Raising a 2-RDM bound without knowing the answer: 6 electrons in 6 orbitals of the molecule CC[SiH2]O with its C2–H9 bond stretched to 1.40 Å

The molecule C₂H₈OSi (SMILES CC[SiH2]O, with its heavy atoms numbered from the left), with its C2–H9 bond stretched from 1.09 to 1.40 Å. Bond lengths in Å: C2–Si 1.90; Si–H10 1.46. We keep 6 electrons in 6 atom-centred combinations of RHF/6-31G* orbitals, and freeze the other 36. They are 1 = sp(C2→Si), 2 = sp(Si→C2), 3 = sp(Si→H10), 4 = s(H10), 5 = sp(C2→H9), 6 = s(H9).

H = Σ h_pq E_pq + ½ Σ (pq|rs)(E_pq E_rs − δ_qr E_ps), where E_pq = a_p†a_q + b_p†b_q, and a and b annihilate up and down electrons. Our bounds are for this finite model, defined by these rounded integrals, with h_pq = h_qp, (pq|rs) = (qp|rs) = (rs|pq) and all others zero. Repulsion integrals under 3 were replaced by their mean field. All energies are in millihartree.
h11 = −2313, h22 = −1800, h33 = −1683, h44 = −1725, h55 = −2160, h66 = −1744, h12 = −366, h13 = 4, h14 = −2, h15 = −138, h16 = −43, h23 = −189, h24 = −12, h25 = −28, h26 = −32, h34 = −343, h35 = −19, h36 = 3, h45 = 9, h46 = −5, h56 = −237
(11|11) = 744, (11|22) = 397, (11|33) = 279, (11|44) = 213, (11|55) = 589, (11|66) = 312, (22|22) = 475, (22|33) = 386, (22|44) = 284, (22|55) = 310, (22|66) = 219, (33|33) = 490, (33|44) = 406, (33|55) = 230, (33|66) = 182, (44|44) = 784, (44|55) = 185, (44|66) = 162, (55|55) = 720, (55|66) = 411, (66|66) = 734
(12|12) = 19, (13|13) = 4, (15|15) = 57, (16|16) = 3, (23|23) = 44, (24|24) = 5, (25|25) = 6, (34|34) = 15, (56|56) = 11
(11|12) = 25, (11|13) = −18, (11|15) = 20, (11|16) = 14, (11|23) = 24, (11|24) = 4, (11|26) = −4, (11|34) = −8, (11|45) = 4, (11|56) = −25, (22|12) = 37, (22|13) = −4, (22|15) = 8, (22|16) = 5, (22|23) = 29, (22|24) = 4, (22|25) = −9, (22|26) = −6, (22|34) = −4, (22|56) = −3, (33|12) = 3, (33|13) = 4, (33|15) = 7, (33|16) = 3, (33|23) = 25, (33|24) = −5, (33|25) = −6, (33|26) = −4, (33|34) = 26, (33|35) = −4, (44|12) = −3, (44|15) = 7, (44|23) = 19, (44|24) = −20, (44|34) = 15, (44|35) = −5, (55|13) = −16, (55|15) = 36, (55|16) = 8, (55|23) = 21, (55|24) = 3, (55|25) = 16, (55|34) = −6, (55|35) = −6, (55|45) = 7, (55|56) = −11, (66|12) = 5, (66|13) = −7, (66|15) = 26, (66|16) = −3, (66|23) = 20, (66|25) = 15, (66|36) = −4, (66|46) = 3, (66|56) = 5
(12|23) = 6, (12|25) = −3, (13|23) = −6, (15|16) = −5, (15|23) = 7, (15|56) = 5, (23|24) = −4, (23|25) = 4, (23|34) = 4

We want a good lower bound on the energy E of the lowest singlet, and will compare with a trial state only at the end. The variational 2-RDM (two-electron reduced density matrix) lower bound, or bootstrap, is a semidefinite program. Its unknowns are the one- and two-body moments (expectation values), and it minimizes ⟨H⟩ under conditions that the true state meets. The moments that it finds, the minimizer, need not be those of any state. They can be taken real, and averaged over spin rotations. We start with the sum rules ⟨N⟩ = 6, ⟨E_pq N⟩ = 6⟨E_pq⟩ and ⟨S²⟩ = 0, and with ⟨O†O⟩ ≥ 0 for every O that removes two electrons (the P condition), adds two (Q) or moves one (G). At each step we try further conditions, going on to larger ones, up to a limit, if none gains much. We shortlist them by their results, and from that list keep the cheapest that gains at least half as much as the best.

For orbital 1, say, α1 = a1†a1, β1 = b1†b1, α1′ = 1 − α1, n1 = E11, q1 = n1 − 1, and S1 is its spin. Numbers are computed in floating point unless they are called proved. Proved bounds are rounded outwards. Unproved energies and gains can be off by 1 in their last digit, as we round them so that they add up. Working uses the printed numbers, an expectation value given without working uses the unrounded moments, and a 0 may be a small number rounded.

Step 1. P, Q and G give −8456.805. We show a few of the moments, rounded, in units of 10⁻⁴.
moment | meaning | minimizer
q2 | excess electrons in sp(Si→C2) | −2773
q1 | excess electrons in sp(C2→Si) | 2760
q4 | excess electrons in s(H10) | 1449
q1q2 | excess electrons in sp(C2→Si) times excess electrons in sp(Si→C2) | −4661
q3q4 | excess electrons in sp(Si→H10) times excess electrons in s(H10) | −4256
q5q6 | excess electrons in sp(C2→H9) times excess electrons in s(H9) | −3598
S5·S6 | spin correlation of sp(C2→H9) and s(H9) | −4785
S3·S4 | spin correlation of sp(Si→H10) and s(H10) | −4245
S1·S2 | spin correlation of sp(C2→Si) and sp(Si→C2) | −3951
E43 | an electron from sp(Si→H10) to s(H10) | 9707
E65 | an electron from sp(C2→H9) to s(H9) | 9558
E21 | an electron from sp(C2→Si) to sp(Si→C2) | 9416

Erdahl's T1 condition is ⟨O†O + OO†⟩ ≥ 0 for any sum O of products of three annihilators. The three-body terms cancel. T2 is like T1, but for products of a creator followed by two annihilators. The negative eigenvalues of the whole T1 matrix, over spin orbitals, add up to −660 in those units, with most weight on products of the orbitals 156 (7%), 234 (6%), 256 (6%) and 125 (6%). Those of T2 add up to −3032, led by 2†56 (3%), 5†12 (3%), 6†12 (3%) and 1†56 (3%).

To find the numbered tests, we scan thousands of simple inequalities at the minimizer, and pick a few that it breaks, favouring short ones with a large estimated gain.

(1) This tests the amplitude for moving two electrons from sp(Si→C2) and sp(C2→H9) to sp(C2→Si) and s(H9) with the T1 operators u = b1a5a6, v = b2a5a6 and w = a2a5b5, writing (u,v) for ⟨u†v + vu†⟩.
(u,u) = ⟨β1α5α6 + β1′α5′α6′⟩ = ⟨1 − β1 − α5 − α6 + β1α5 + β1α6 + α5α6⟩ = 10000 − 6380 − 5082 − 4913 + 3104 + 3268 + 3 = 0
(v,v) = ⟨β2α5α6 + β2′α5′α6′⟩ = ⟨1 − β2 − α5 − α6 + β2α5 + β2α6 + α5α6⟩ = 10000 − 3614 − 5082 − 4913 + 1970 + 1646 + 3 = 10
(w,w) = ⟨α2α5β5 + α2′α5′β5′⟩ = ⟨1 − α2 − α5 − β5 + α2α5 + α2β5 + α5β5⟩ = 10000 − 3614 − 5082 − 5082 + 1870 + 1970 + 1888 = 1950
(u,v) = ⟨−b2†b1 + b2†b1α5 + b2†b1α6⟩ = −4708 + 2427 + 2274 = −7
(u,w) = ⟨−a6†b1†b5a2⟩ = −74
(v,w) = ⟨−a6†b2†b5a2⟩ = 4
For O = 20u + 9v + w, (O,O) = 400(0) + 81(10) + 1950 + 360(−7) + 40(−74) + 18(4) = −2648, which is impossible.

Braces limit O to some orbitals. Three sets in braces give the orbitals for each of O's three factors. Doublet or quartet limits O to that spin. We can ask that a few orbitals have a positive reduced density matrix, with only the electron numbers and spins that the other orbitals can complete. Its higher moments are new unknowns, shared with any other condition on those orbitals.
A condition's cost is its number of Lagrange multipliers: one for an equation or inequality, and r(r + 1)/2 for each spin block with r rows, which makes 2034 for P, Q and G. Its least eigenvalue is that of its matrix at the current minimizer, in the moments' units, with a row for each distinct product of operators. Its gain is the rise in the bound when we add it and solve again. A density matrix has a row for each allowed state. Higher moments are chosen to make the least eigenvalue as large as possible, even where kept conditions share them.
To search for good orbitals for a type of condition, we estimate the gains of many choices, solve with up to three of the most promising, and list the best. Other candidates may just take the orbitals of a numbered test. In all we solve with 10 conditions, and list 6.
condition | cost | least eigenvalue | gain
(1) alone | 1 | – | 0.059
(1) with any coefficients | 6 | −5.4 | 0.075
quartet T1 on {1,2,3,4,5} | 55 | −7.1 | 0.232
doublet T1 on {5,6}{1,2,5}{1,2,6} | 171 | −14 | 0.429
density matrices of {1,5,6} and {2,5,6} | 210 | −0.97 | 0.436
T2 on {1,2,3,4,5}†{5,6}{5,6} | 225 | −19 | 0.504
We keep doublet T1 on {5,6}{1,2,5}{1,2,6}, and the bound rises to −8456.376.

Step 2. From here on we mostly pick moments that have changed a lot, or that a test below depends on.
moment | meaning | last minimizer | minimizer
q1q2 | excess electrons in sp(C2→Si) times excess electrons in sp(Si→C2) | −4661 | −4681
S3·S5 | spin correlation of sp(Si→H10) and sp(C2→H9) | 12 | 28
S3·S6 | spin correlation of sp(Si→H10) and s(H9) | −18 | −36
E21 | an electron from sp(C2→Si) to sp(Si→C2) | 9416 | 9424
E12E41 | electrons from sp(Si→C2) to sp(C2→Si) and from sp(C2→Si) to s(H10) | −899 | −927

The negative eigenvalues of T1 add up to −550, led by 124 (6%), 234 (6%), 256 (6%) and 125 (6%). Those of T2 add up to −2543, led by 1†34 (3%), 4†12 (2%), 2†34 (2%) and 3†12 (2%).

(2) This tests the amplitude for moving an electron from sp(Si→H10) to s(H9) with the T1 operators u = a1a3a4, v = a1a2a3 and w = a1a4a6.
(u,u) = ⟨α1α3α4 + α1′α3′α4′⟩ = ⟨1 − α1 − α3 − α4 + α1α3 + α1α4 + α3α4⟩ = 8
(v,v) = ⟨α1α2α3 + α1′α2′α3′⟩ = ⟨1 − α1 − α2 − α3 + α1α2 + α1α3 + α2α3⟩ = 3
(w,w) = ⟨α1α4α6 + α1′α4′α6′⟩ = ⟨1 − α1 − α4 − α6 + α1α4 + α1α6 + α4α6⟩ = 2602
(u,v) = ⟨a4†a2 − a4†a2α1 − a4†a2α3⟩ = −4
(u,w) = ⟨a6†a3 − a6†a3α1 − a6†a3α4⟩ = −135
(v,w) = ⟨a4†a6†a3a2⟩ = −27
For O = 16u + 13v + w, (O,O) = 256(8) + 169(3) + 2602 + 416(−4) + 32(−135) + 26(−27) = −1529, which is impossible.

We solve with 12 conditions, and list 6.
condition | cost | least eigenvalue | gain
T1 on {1}{2,4}{3,6} | 46 | −5.6 | 0.049
quartet T1 on {1,2,3,4,5} | 55 | −8.0 | 0.179
doublet T1 on {1,5}{2,4}{2,3,4} | 136 | −9.2 | 0.224
T2 on {1,2,3,4,5}†{5,6}{5,6} | 225 | −17 | 0.225
density matrices of {1,2,3}, {1,2,4} and {1,3,4} | 315 | −0.63 | 0.337
T2 on {1,2,3,4,5}†{5}{3,5,6} | 380 | −14 | 0.215
We keep quartet T1 on {1,2,3,4,5}, and the bound rises to −8456.197.

Step 3.
moment | meaning | last minimizer | minimizer
S1·S3 | spin correlation of sp(C2→Si) and sp(Si→H10) | −89 | −75
S2·S3 | spin correlation of sp(Si→C2) and sp(Si→H10) | 74 | 59
S2·S4 | spin correlation of sp(Si→C2) and s(H10) | −89 | −75
E21 | an electron from sp(C2→Si) to sp(Si→C2) | 9424 | 9427
E43q1 | an electron from sp(Si→H10) to s(H10), times excess electrons in sp(C2→Si) | 2708 | 2717

The negative eigenvalues of T1 add up to −495, led by 126 (6%), 456 (5%), 156 (5%) and 125 (5%).

(3) This tests the amplitude for moving two electrons from sp(Si→H10) to sp(Si→C2) and s(H10) with the T1 operators u = a1a2b3, v = a1a2b4, w = a1a3b3 and x = a1a3b4.
(u,u) = ⟨α1α2β3 + α1′α2′β3′⟩ = ⟨1 − α1 − α2 − β3 + α1α2 + α1β3 + α2β3⟩ = 14
(v,v) = ⟨α1α2β4 + α1′α2′β4′⟩ = ⟨1 − α1 − α2 − β4 + α1α2 + α1β4 + α2β4⟩ = 24
(w,w) = ⟨α1α3β3 + α1′α3′β3′⟩ = ⟨1 − α1 − α3 − β3 + α1α3 + α1β3 + α3β3⟩ = 1991
(x,x) = ⟨α1α3β4 + α1′α3′β4′⟩ = ⟨1 − α1 − α3 − β4 + α1α3 + α1β4 + α3β4⟩ = 2806
(u,v) = ⟨−b4†b3 + b4†b3α1 + b4†b3α2⟩ = 0
(u,w) = ⟨−a3†a2 + a3†a2α1 + a3†a2β3⟩ = −38
(u,x) = ⟨a3†b4†b3a2⟩ = 181
(v,w) = ⟨a2†b4†b3a3⟩ = 210
(v,x) = ⟨−a3†a2 + a3†a2α1 + a3†a2β4⟩ = 35
(w,x) = ⟨−b4†b3 + b4†b3α1 + b4†b3α3⟩ = 265
For O = 17u − 14v + 2w − x, (O,O) = 289(14) + 196(24) + 4(1991) + 2806 − 476(0) + 68(−38) − 34(181) − 56(210) + 28(35) − 4(265) = −1058, which is impossible.

We solve with 9 conditions, and list 6.
condition | cost | least eigenvalue | gain
(3) with any coefficients | 10 | −2.5 | 0.014
quartet T1 | 210 | −6.3 | 0.113
density matrices of {1,2,3} and {1,2,4} | 210 | −0.57 | 0.246
T1 on {1,2,3,4} | 220 | −8.9 | 0.224
density matrix of {1,2,3,6} | 860 | −0.42 | 0.790
doublet T1 on {2,4}{1,2,4,6}{1,3,4,5,6} | 903 | −15 | 0.690
We keep the density matrix of {1,2,3,6}, and the bound rises to −8455.407.

Step 4.
moment | meaning | last minimizer | minimizer
S3·S5 | spin correlation of sp(Si→H10) and sp(C2→H9) | 27 | −9
S3·S6 | spin correlation of sp(Si→H10) and s(H9) | −36 | 4
S4·S5 | spin correlation of s(H10) and sp(C2→H9) | −37 | 1
E43 | an electron from sp(Si→H10) to s(H10) | 9706 | 9709
E51 | an electron from sp(C2→Si) to sp(C2→H9) | −74 | −59

The negative eigenvalues of T1 add up to −401, led by 345 (7%), 126 (7%), 346 (6%) and 125 (6%). Those of T2 add up to −1794, led by 6†56 (3%), 5†56 (3%), 6†25 (3%) and 5†16 (3%).

T2′ extends T2 by letting each of its two squares add its own single annihilators, on any of the same orbitals, to O. Three-positivity is ⟨O†O⟩ ≥ 0 for every O with terms of degree one and three, with the three-body moments as new unknowns.
We solve with 17 conditions, and list 9.
condition | cost | least eigenvalue | gain
density matrix of {1,5,6} | 105 | −0.31 | 0.082
quartet T1 | 210 | −9.0 | 0.090
density matrices of {1,5,6}, {3,5,6} and {4,5,6} | 315 | −0.31 | 0.112
doublet T1 on {1,5}{2,5,6}{2,4,5,6} | 351 | −8.4 | 0.126
density matrix of {1,2,5,6} | 860 | −0.41 | 0.309
three-positivity on {1,5,6} | 1094 | −3.8 | 0.069
density matrices of {1,2,5,6} and {1,3,5,6} | 1720 | −0.42 | 0.426
T2′ on {1,2,5,6}†{2,5,6}{1,2,5,6} | 2646 | −12 | 0.094
all of T1 | 2695 | −21 | 0.461
We keep the density matrix of {1,2,5,6}, and the bound rises to −8455.098.

Step 5.
moment | meaning | last minimizer | minimizer
q3q5 | excess electrons in sp(Si→H10) times excess electrons in sp(C2→H9) | −90 | −116
q3q6 | excess electrons in sp(Si→H10) times excess electrons in s(H9) | 82 | 109
q4q5 | excess electrons in s(H10) times excess electrons in sp(C2→H9) | 93 | 119
E21 | an electron from sp(C2→Si) to sp(Si→C2) | 9427 | 9432
E65 | an electron from sp(C2→H9) to s(H9) | 9564 | 9568

The negative eigenvalues of T1 add up to −269, led by 345 (7%), 126 (7%), 134 (6%) and 125 (5%). Those of T2 add up to −1202, led by 6†56 (3%), 5†56 (3%), 6†34 (2%) and 5†12 (2%).

We solve with 14 conditions, and list 9.
condition | cost | least eigenvalue | gain
quartet T1 | 210 | −5.1 | 0.082
three-positivity on {1,3,4} | 1094 | −2.5 | 0.015
all of T1 | 2695 | −14 | 0.228
T2′ on {2,3,4,5} | 2928 | −7.1 | 0.052
T2 on {1,3,4,5,6}†{3,4,5,6}{3,4,5,6} | 3705 | −7.9 | 0.013
T2 on {1,2,3,4,5,6}†{4,5}{2,3,4,6} | 4998 | −7.5 | 0.099
T2′ on {1,2,3,4,5} | 10455 | −19 | 0.246
T2′ on {1,2,3,4,5,6}†{1,2,4,5}{2,3,5,6} | 19371 | −42 | 0.373
three-positivity on {1,2,3,4,5} | 21330 | −24 | 0.327
We keep all of T1, and the bound rises to −8454.870.

We stop here, at our limit of five steps.

How much is still missing? The bound has risen by 1.935, while the sum of T2's negative eigenvalues, in units of 10⁻⁴, has gone from −3032 to −176. But that sum can't see what T2 itself misses, so a small one doesn't mean a small gap. To know, we need an upper bound.
A configuration lists the number of electrons in each orbital. The upper bound comes from a trial state, here the lowest singlet eigenvector, at −8454.690. Its main configurations, with their weights rounded down, are 111111 18.9%, 201111 13.4%, 110211 9.6%, 200211 6.6%, 111120 5.8%, 111102 4.7%. So the gap was 2.115 and is now 0.180, with 91% of it closed.

These five additions cost 4641. Leaving out each addition in turn would lose 0.000, 0.000, 0.058, 0.076 and 0.228. So doublet T1 on {5,6}{1,2,5}{1,2,6}, for one, could now be dropped. For comparison, P, Q and G would leave 0.307 with all of T1 at a cost of 2695, or 0.024 with all of T2′ at a cost of 30201.

For the conditions that we kept, the Lagrange multipliers write H as a constant plus terms with nonnegative expectation values (a sum-of-squares certificate, too long to print). Rounding them and the trial state, checking in exact arithmetic and rounding the result outwards proves −8454.871 ≤ E ≤ −8454.690.
Evaluating the certificate in the trial state shows where the remaining gap is, rounded so as to add up: 0.005 in P, 0.003 in Q, 0.088 in G, 0.008 in the density matrix of {1,2,3,6}, 0.018 in the density matrix of {1,2,5,6} and 0.058 in all of T1. The other conditions have under 0.001 each.